Moment hierarchy for the spin-1/2 XXZ model in a field on the diamond-decorated face-centred cubic lattice, J = (1, 1), Δ = 3, h = 10

Spins 1/2 with Pauli matrices X, Y, Z sit on the infinite face-centred cubic lattice with every bond replaced by a bonded pair of sites, each joined to both its ends. Its 3D cell has 13 sites (A, B1 to B12), and B1(0,−1,0) is B1 shifted by (0,−1,0) cells. Each cell's 30 bonds form two symmetry classes:
class 1, J₁ = 1: A–B1, A–B1(0,−1,0), A–B2, A–B2(0,1,1), A–B3, A–B3(1,0,1), A–B4, A–B4(1,−1,0), A–B5, A–B5(0,0,−1), A–B6, A–B6(1,−1,0), A–B7, A–B7(−1,0,0), A–B8, A–B8(0,1,1), A–B9, A–B9(−1,0,0), A–B10, A–B10(0,0,−1), A–B11, A–B11(1,0,1), A–B12, A–B12(0,−1,0) (making a connected net)
class 2, J₂ = 1: B1–B12, B2–B8, B3–B11, B4–B6, B5–B10, B7–B9 (making dimers)
H = Σ J (XᵢXⱼ + YᵢYⱼ + Δ ZᵢZⱼ) − h Σ Zᵢ counts each bond once, with Δ = 3 and h = 10. Bound the ground-state energy per site, e.

Bounds and proved ranges are rounded outwards (lower ends down, upper ends up), and the levels in the term-by-term sum down. Gaps and percentages come from the printed numbers.

Let t₁, t₂ be the means of ⟨XX + YY⟩ over each class, z₁, z₂ those of ⟨ZZ⟩ over each class and m(A), m(B) those of ⟨Z⟩ over each letter's sites. Then e = (24/13)t₁ + (6/13)t₂ + (72/13)z₁ + (18/13)z₂ − (10/13)m(A) − (120/13)m(B). Averaged over spin rotations about z, a bond has ⟨XX⟩ = ⟨YY⟩ = t/2. Let each bond take the field (5/12)|J| from an A site and (10/3)|J| from a B site. One bond splits into blocks with ZZ = −1 and 1, with levels −3 ± √(2² + (35/12)²), −0.75, 6.75 in class 1; −5, −1, −11/3, 29/3 in class 2. Term by term, e ≥ −(24/13) × 6.5366 − (6/13) × 5 > −14.3753.

Any state bounds e from above. These repeat a unit along the given cell vectors, perhaps with commuting or disjoint gates on top, so that interval arithmetic can evaluate them on the infinite lattice.
optimized unit | repeated by | e ≤
13 unentangled spins | (1,0,0) (0,1,0) (0,0,1) | −12.6153
13 spins with 30 commuting gates exp(−iθSᶻSᶻ), one a bond, in local axes | (1,0,0) (0,1,0) (0,0,1) | −12.6678
one 13-site cluster | (1,0,0) (0,1,0) (0,0,1) | −12.6416
one 13-site cluster joined by one 4-site gate | (1,0,0) (0,1,0) (0,0,1) | −12.6482

The matrix ⟨P†Q⟩ over any list of operators is positive semidefinite in every state. A ground state averaged over symmetries keeps its energy, so entries can be equated under translations and 96 point operations, and many vanish or coincide by spin symmetries and time reversal. Optimizing over the remaining entries, or moments, is a semidefinite program, whose dual certificate is verified in interval arithmetic. Lists are centred on A and B1, with 1 included, and reach is the sum of an operator's sites' distances from the centre, in bonds. For example, with A, B1, B2, B3 as sites 0 to 3, the matrix's real part includes
P \ Q | X₀ | X₁ | X₂ | iZ₀Y₂ | iZ₀Y₃
X₀ | 1 | (1/2)t₁ | (1/2)t₁ | (1/2)t₁ | (1/2)t₁
X₁ | (1/2)t₁ | 1 | ⟨X₁X₂⟩ | 0 | 0
X₂ | (1/2)t₁ | ⟨X₁X₂⟩ | 1 | −z₁ | 0
iZ₀Y₂ | (1/2)t₁ | 0 | −z₁ | 1 | ⟨Y₂Y₃⟩
iZ₀Y₃ | (1/2)t₁ | 0 | 0 | ⟨Y₂Y₃⟩ | 1

rung | operators added (how many at each centre) | moments | e ≥ | relative gap to −12.6678 | seconds
1 | X, Y, Z to reach 1 (75+12); H's own bond strings to reach 1 (72+9) | 45 | −12.6695 | 0.013% | 0.1
2 | X, Y, Z to reach 2 (111+144); H's own bond strings to reach 2 (108+15) | 207 | −12.6693 | 0.012% | 0.4
3 | other Pauli strings on bonds to reach 2 (216+30) | 295 | −12.6680 | 0.0016% | 1
4 | other Pauli strings on bonds to reach 3 (360+294) | 757 | −12.6680 | 0.0016% | 5

Starting from rung 3's −12.6680, each group of operators is either dropped or extended by one shell, and the extensions' gains were used to choose rung 4:
operators | e ≥ if dropped | next reach (how many) | moments | e ≥ if extended
X, Y, Z | −12.6684 | not run | – | –
H's own bond strings | −12.6680 | 3 (180+147) | 695 | −12.6680
other Pauli strings on bonds | −12.6693 | 3 (360+294) | 757 | −12.6680

Rung 3 raises the −14.3753 found by hand to −12.6680, with a separate certificate that isn't printed. So −12.6680 ≤ e ≤ −12.6678. Minimizing and maximizing a mean under rung 3 and e ≤ −12.6678 bounds it too.
symmetry-averaged mean | rung 4, uncertified | best trial state | proved range
t₁ | −0.057 | −0.056 | −0.060 to −0.053
t₂ | 0.002 | 0.002 | 0.001 to 0.002
z₁ | −0.990 | −0.990 | not run
z₂ | 0.998 | 0.998 | not run
m(A) | −0.990 | −0.990 | not run
m(B) | 0.999 | 0.999 | ≥ 0.999
XX on A–A(1,0,0) (2 steps) | 0.001 | not run | 0.000 to 0.002
XX on A–B1(−1,0,0) (3 steps) | −0.0001 | not run | −0.003 to 0.003
XX on A–B2(1,0,0) (3 steps) | −0.0001 | not run | −0.004 to 0.004

At other values of h, rung 3 and a state with commuting gates, its repeating unit and angles chosen afresh for each row, give these bounds, beside some of the rung's uncertified means:
h | e ≥ | e ≤ | relative gap | m(A) | m(B) | XX on A–A(1,0,0)
4 | −7.5911 | −7.5909 | 0.0026% | −0.99 | 1.00 | 0.001
6 | −9.2834 | −9.2832 | 0.0022% | −0.99 | 1.00 | 0.001
8 | −10.9757 | −10.9755 | 0.0018% | −0.99 | 1.00 | 0.001
12 | −14.3603 | −14.3601 | 0.0014% | −0.99 | 1.00 | 0.001
14 | −16.0527 | −16.0524 | 0.0019% | −0.99 | 1.00 | 0.001
18 | −19.4373 | −19.4370 | 0.0015% | −0.99 | 1.00 | 0.001